Ground state of 15 particles with the Yukawa repulsion exp(−r)/r in a 2D harmonic trap

15 identical classical particles move in 2 dimensions, each with the energy U = ρ²/2 at distance ρ from the centre. Each of the 105 pairs adds v = exp(−r)/r, with r the straight-line distance. Enclose the lowest energy E₀ over all configurations.

Bounds, including the cost of any other n, are rounded outwards (lower ones down, upper ones up). Gaps come from the printed bounds.

The tangent in r² at r = 1.88 gives v ≥ 0.19804 − 0.033069r² (rounded outwards). As Σ_pairs r² ≤ 15 Σρ², each particle is left with U − 0.496035ρ² ≥ 0, and E₀ ≥ 20.79. A regular 15-gon at ρ = 1.56 has the distances 0.649, 1.269, 1.834, 2.319, 2.702, 2.967, 3.103. Unrounded, they give v = 0.8058, 0.2215, 0.08713, 0.04244, 0.02482, 0.01734, 0.01448, with U = 1.2168, so E₀ ≤ 36.46.

The best of 600 numerical descents (5 mirror lines), with its particles grouped by ρ, and with distances and energies from the unrounded positions:
particles | ρ | azimuths φ (°) | nearest r | ΣU | Σv within
5 | 0.757 | 36 108 180 252 324 | 0.89 | 1.43284 | 3.12984
10 | 1.67 to 1.78 | 0 36 72 108 144 180 216 252 288 324 | 1.02 to 1.07 | 14.90114 | 4.22780
Pairs between rows add 6.76986. The total, verified and rounded up, gives E₀ ≤ 30.4615.

Let K(x, x′) = Σ_m K_m(ρ, ρ′) cos m(φ − φ′). If each K_m is a positive semidefinite form in a few functions of ρ, then Σ_ij K, with i = j included, is a sum of squares. Subtracting it and sharing the one-body terms among the pairs gives E₀ ≥ 105 min [v − 2K(x, x′) + W(x) + W(x′)] with W = [U − K(x, x)]/14. With functions adapted to the trial configuration above, a semidefinite program picks K at sampled positions, and the minimum is then bounded rigorously on small cells, and far out by the growth of U. Its dual, the relaxed optimum, is a pair distribution that no configuration need have. The table gives its (uncertified) particle count and mean ρ in zones cut midway between the rows above. Gaps are relative to 15a|v′(a)| = 10.7, with a = 1.02 the median nearest distance.
functions for m = 0, 1, … | relaxed optimum | lower bound | gap | seconds
3 1 1 1 | 11.34 at 0.96, 3.66 at 1.97 | 24.14 | 59% | 4.0
4 2 2 1 1 1 | 2.74 at 0.5, 12.26 at 1.5 | 28.22 | 21% | 4.5
5 3 3 3 2 2 1 1 1 | 5.75 at 0.81, 9.25 at 1.74 | 30.070 | 3.7% | 6.4
7 5 5 4 4 3 3 2 2 2 1 1 1 | 5.34 at 0.77, 9.66 at 1.74 | 30.4361 | 0.24% | 7.2
9 7 7 6 6 5 5 5 4 4 3 3 2 2 2 1 1 1 | 5 at 0.76, 10 at 1.73 | 30.4546 | 0.064% | 14

A harmonic costs nothing on a thin ring where its own sum vanishes. On the trial's largest row, the unrounded angles give Σ_ij cos m(φ − φ′) = 0, 0, 0, 0, 0, 0, 0, 0, 0, 100, 0, 0, 0, 0 for m = 1 to 14. Most of the best kernel's gap of 0.0069 is lost in passing from sampled positions to whole cells.

The number n of particles with ρ < 1.1875 is 5 in the trial and 5 in the best kernel's relaxed optimum. Once n is fixed, pairs with two, one or no particles there can have separate minima. For n = 5 a new kernel gives 10 × 0.2896518 + 50 × 0.2902511 + 45 × 0.2899365 ≥ 30.4562. One more kernel is made for n = 0 to 4 together and one for n = 6 to 15 together (47 s in all), and each n takes the best bound from any kernel, the earlier ones included:
n | E, at least
0 to 2 | 30.6157
3 | 30.5637
4 | 30.5044
5 | 30.4562
6 | 30.4871
7 | 30.5317
8 to 15 | 30.5765
Every ground state thus has n = 5, and any other n costs at least 0.025 more. In all, 30.4562 ≤ E₀ ≤ 30.4615, a gap of 0.050% against the tangent's 90%.